Exact dimer ground states of a spin-3/2 chain with one dimer per cell

Each cell n ∈ ℤ has spins aₙ and bₙ of length 3/2 (ħ = 1), in that order. With Tₙ = aₙ + bₙ,

H = D + λV, D = Σₙ 0.5 Tₙ², V = Σₙ [aₙ·Tₙ₊₁ + aₙ₊₁·Tₙ].

Singlets on these dimers have energy 0. Bracket the range −λ₋ ≤ λ ≤ λ₊ in which no state is lower.

Bounds are rounded outwards (lower ones down, upper ones up), but values after ≈ are rounded to the nearest. Percentages come from the printed bounds.

If C is a spin, or a sum of spins, outside a dimer of total spin T, and has length at most ℓ, then −r T²/2 ≤ C·T ≤ ℓ T²/2, with r = 1 for ℓ = ½ and ℓ + 1 otherwise, the triplet being the worst case. H ≥ 0 as long as each dimer's term in D pays for its terms in λV.

For λ > 0, the terms of V, grouped by dimer, obey (aₙ₋₁ + aₙ₊₁)·Tₙ ≥ −4 Tₙ²/2, so λ₊ ≥ 1/4. H is also the sum of the translates of

0.25 T₁² + 0.25 T₂² + λ[a₁·T₂ + a₂·T₁],

which on a₁…b₂ first turns negative at |λ| = 0.5000 for total spin 0, 0.2518 for 1, 0.3515 for 2 and 0.5000 for 3 (and no sooner for any other), so λ₊ ≥ 0.251.

Any state with ⟨λV⟩ < 0 wins once |λ| > ⟨D⟩/|⟨V⟩|. Trial states that gained little or nothing are left out. As a product state that repeats every two cells, couple b₁ + a₃ (spin 3) with a₂ to total spin 3/2, pointing up, so that, for example, ⟨b₁·a₂⟩ = −3, ⟨bᶻ₁⟩ = 6/5 and ⟨aᶻ₂⟩ = −9/10; point b₂ down. Per cell this has ⟨D⟩ = 1029/200 and ⟨V⟩ = −198/25, so λ₊ ≤ 343/528 ≈ 0.6496. The best state of a finite run, with singlets elsewhere, gives λ₊ ≤ 0.5037 on a₁…b₂ (total spin 1) and 0.3962 on a₁…b₃ (1). Matrix-product states of bond dimension χ give λ₊ ≤ 0.8871/2.5120 ≤ 0.3532 (χ = 8), 0.4686/1.3915 ≤ 0.3368 (χ = 16) and 0.4358/1.2994 ≤ 0.3354 (χ = 32). Sharing each term among its copies in a cluster, equally or optimally, gives these lower bounds on λ₊:

best cluster tried of each length | equal shares | optimized | short of 0.3354 by | time
a₁…b₂ | 0.251 | 0.251 | 25% | 0.05 s
a₁…a₃ | 0.224 | 0.258 | 23% | 0.1 s
a₁…b₃ | 0.264 | 0.300 | 11% | 0.6 s

So 0.3 ≤ λ₊ ≤ 0.3354. The lower bound comes from the row a₁…b₃, and the upper from the state with χ = 32, by separate certificates that are not printed.

For λ < 0, the terms of −V, grouped by dimer, obey −(aₙ₋₁ + aₙ₊₁)·Tₙ ≥ −3 Tₙ²/2, so λ₋ ≥ 1/3. H is also the sum of the translates of

0.25 T₁² + 0.25 T₂² + λ[a₁·T₂ + a₂·T₁],

which on a₁…b₂ first turns negative at |λ| = 0.3565 for total spin 1, 0.4249 for 2, 0.4916 for 3 and 0.5544 for 4 (and no sooner for any other), so λ₋ ≥ 0.356.

As a product state that repeats every cell, point a₁, b₁ up. Per cell this has ⟨D⟩ = 6 and ⟨V⟩ = 9, so λ₋ ≤ 2/3. Finite runs give λ₋ ≤ 0.5321 on a₁…b₃ (total spin 1). Matrix-product states give λ₋ ≤ 2.1626/4.3456 ≤ 0.4977 (χ = 4), 1.1070/2.5158 ≤ 0.4401 (χ = 8), 0.6894/1.6296 ≤ 0.4231 (χ = 16) and 0.6818/1.6139 ≤ 0.4225 (χ = 32). Clusters give these lower bounds on λ₋:

best cluster tried of each length | equal shares | optimized | short of 0.4225 by | time
a₁…b₂ | 0.356 | 0.356 | 16% | 0.04 s
a₁…a₃ | 0.310 | 0.359 | 15% | 0.08 s
a₁…b₃ | 0.354 | 0.399 | 5.6% | 0.8 s

So 0.399 ≤ λ₋ ≤ 0.4225. The lower bound comes from the row a₁…b₃, and the upper from the state with χ = 32, by separate certificates that are not printed.